Casimir bounds for Cu₈ as a ring of 8 with second-neighbour bonds

All 8 sites are Cu²⁺ (s = 1/2). H = Σ J Sᵢ·Sⱼ over 16 bonds (model values, cm⁻¹):
J = 20 on 1–3, 1–7, 2–4, 2–8, 3–5, 4–6, 5–7, 6–8
J = −20 on 1–2, 1–8, 2–3, 3–4, 4–5, 5–6, 6–7, 7–8
Bound E₀, the lowest of its 256 energies, by splitting H into solvable pieces.

Bounds are rounded outwards (lower ones down, upper ones up). Gaps, the slack and its shares come from the printed numbers.

If H is a sum of pieces, E₀ is at least the sum of their lowest eigenvalues. S(A) sums the spins on the sites A, so S(A)² = Σ s(s+1) + 2Σ Sᵢ·Sⱼ. Two such spins of sizes a and b, coupled to c (written a ⊗ b → c), have S(A)·S(B) = [c(c+1) − a(a+1) − b(b+1)]/2. Images are under the 16 symmetries generated by (2 8)(3 7)(4 6) and (1 2 3 4 5 6 7 8).

Minimizing each bond, E₀ ≥ −8×20×(1/2)×(1/2) − 8×20×(1/2)×(1/2 + 1) = −160. That would need S₁·S(3,7) = −2×0.75 = −1.5, below its minimum −1.

A star is a site with some of its neighbours. A linear program shares the couplings among stars:
  10 S₁·S(3,7) ≥ −10×(1/2)×(1 + 1) = −10 [8 images]
  −20 S₁·S₂ ≥ −20×(1/2)×(1/2) = −5; likewise S₁·S₈, S₂·S₃, S₃·S₄, S₄·S₅, S₅·S₆, S₆·S₇ and S₇·S₈
Pairs in several pieces get their full J: 2×10 = 20 on 1–3 (and pairs equivalent by symmetry). So E₀ ≥ −8×10 − 8×5 = −120. Triangles such as S(1,2,3)² gain nothing. Bicliques such as S(1,2)·S(3,8) gain nothing.

S(A)², S(B)² and S(A)·S(B) commute, so mixed pieces are solvable too, bonded or not:
  −(5/6) S(1,3,5)·S(2,4,6,8) + (35/16) S(2,4,6,8)² is least at 3/2 ⊗ 0 → 3/2: −(5/6)×0 + (35/16)×0 = 0 [8 images]
  −(15/2) S₁·S(2,5,8) + (5/4) S(2,5,8)² is least at 1/2 ⊗ 3/2 → 2: −(15/2)×(3/4) + (5/4)×(15/4) = −15/16 [8 images]
  −(5/2) S₁·S₅ ≥ −(5/2)×(1/2)×(1/2) = −5/8; likewise S₂·S₆, S₃·S₇ and S₄·S₈
Pairs in several pieces get their full J: −6×5/6 − 2×15/2 = −20 on 1–2; 4×35/8 + 5/2 = 20 on 1–3; 2×5/2 − 6×5/6 = 0 on 1–4; 4×35/8 − 5/2 − 2×15/2 = 0 on 1–5 (and pairs equivalent by symmetry). Subtract the squares' s(s+1) terms, 100×(3/4) = 75. So E₀ ≥ −8×15/16 − 4×5/8 − 75 = −85.

Any state's mean energy bounds E₀ from above. A collinear state with 2, 3, 6, 7 down frustrates 1–2, 3–4, 5–6, 7–8 and gives −12×5 + 4×5 = −40. In a coupled state Sᵢ acts as gᵢS(A) (projection theorem), with g = 1 at first. Joining A to B adds the energy K times the product S(A)·S(B), where K = Σ J gᵢgⱼ over the bonds between them:
  Align S(1,5) to 1: g = 1/2.
  Align S(2,6) to 1: g = 1/2.
  Align S(3,7) to 1: g = 1/2.
  Align S(4,8) to 1: g = 1/2.
  S(1,5) with S(3,7), 1 ⊗ 1 → 0: product (0 − 2 − 2)/2 = −2, K = 4×20×(1/2)×(1/2) = 20, energy −40.
  S(2,6) with S(4,8), 1 ⊗ 1 → 0: product (0 − 2 − 2)/2 = −2, K = 4×20×(1/2)×(1/2) = 20, energy −40.
So E₀ ≤ −2×40 = −80, with S = 0.

method | certified E₀ | relative gap to −81.364
16 bonds | ≥ −160.000 | 96.6%
+ 88 stars | ≥ −120.000 | 47%
+ 8 triangles | ≥ −120.000 | 47%
+ 10 bicliques | ≥ −120.000 | 47%
20 pieces as above | ≥ −85.000 | 4.5%
SDP, ⟨O†O⟩ ≥ 0 for O linear in the spins (4 moments, <0.1 s) | ≥ −120.001 | 47%
SDP, O quadratic (26 moments, <0.1 s) | ≥ −81.503 | 0.17%
collinear | ≤ −40.000 | 51%
coupled | ≤ −80.000 | 1.7%
diagonalization (blocks ≤ 28, <0.1 s) | −81.365 to −81.364 | 0

Uncertified ⟨Sᵢ·Sⱼ⟩, averaged over images, in the ground state (coupled state in brackets): 0.016 (0.000) on 1–2, −0.493 (−0.500) on 1–3. The last split's slack, −81.364 + 85 = 3.636, divides among its pieces by how far their means in that state (from unrounded correlations) exceed their minima:
piece | mean | minimum | share with images
−7.5 S₁·S(2,5,8) + 1.25 S(2,5,8)² | −0.574 | −0.9375 | 80%
−(5/6) S(1,3,5)·S(2,4,6,8) + 2.1875 S(2,4,6,8)² | 0.082 | 0 | 18%
−2.5 S₁·S₅ | −0.608 | −0.625 | 2%

Diagonalization finds S = 0 for the ground state. It puts other total spins, led by 1, above −61.903, so at least 19.461 cm⁻¹ higher.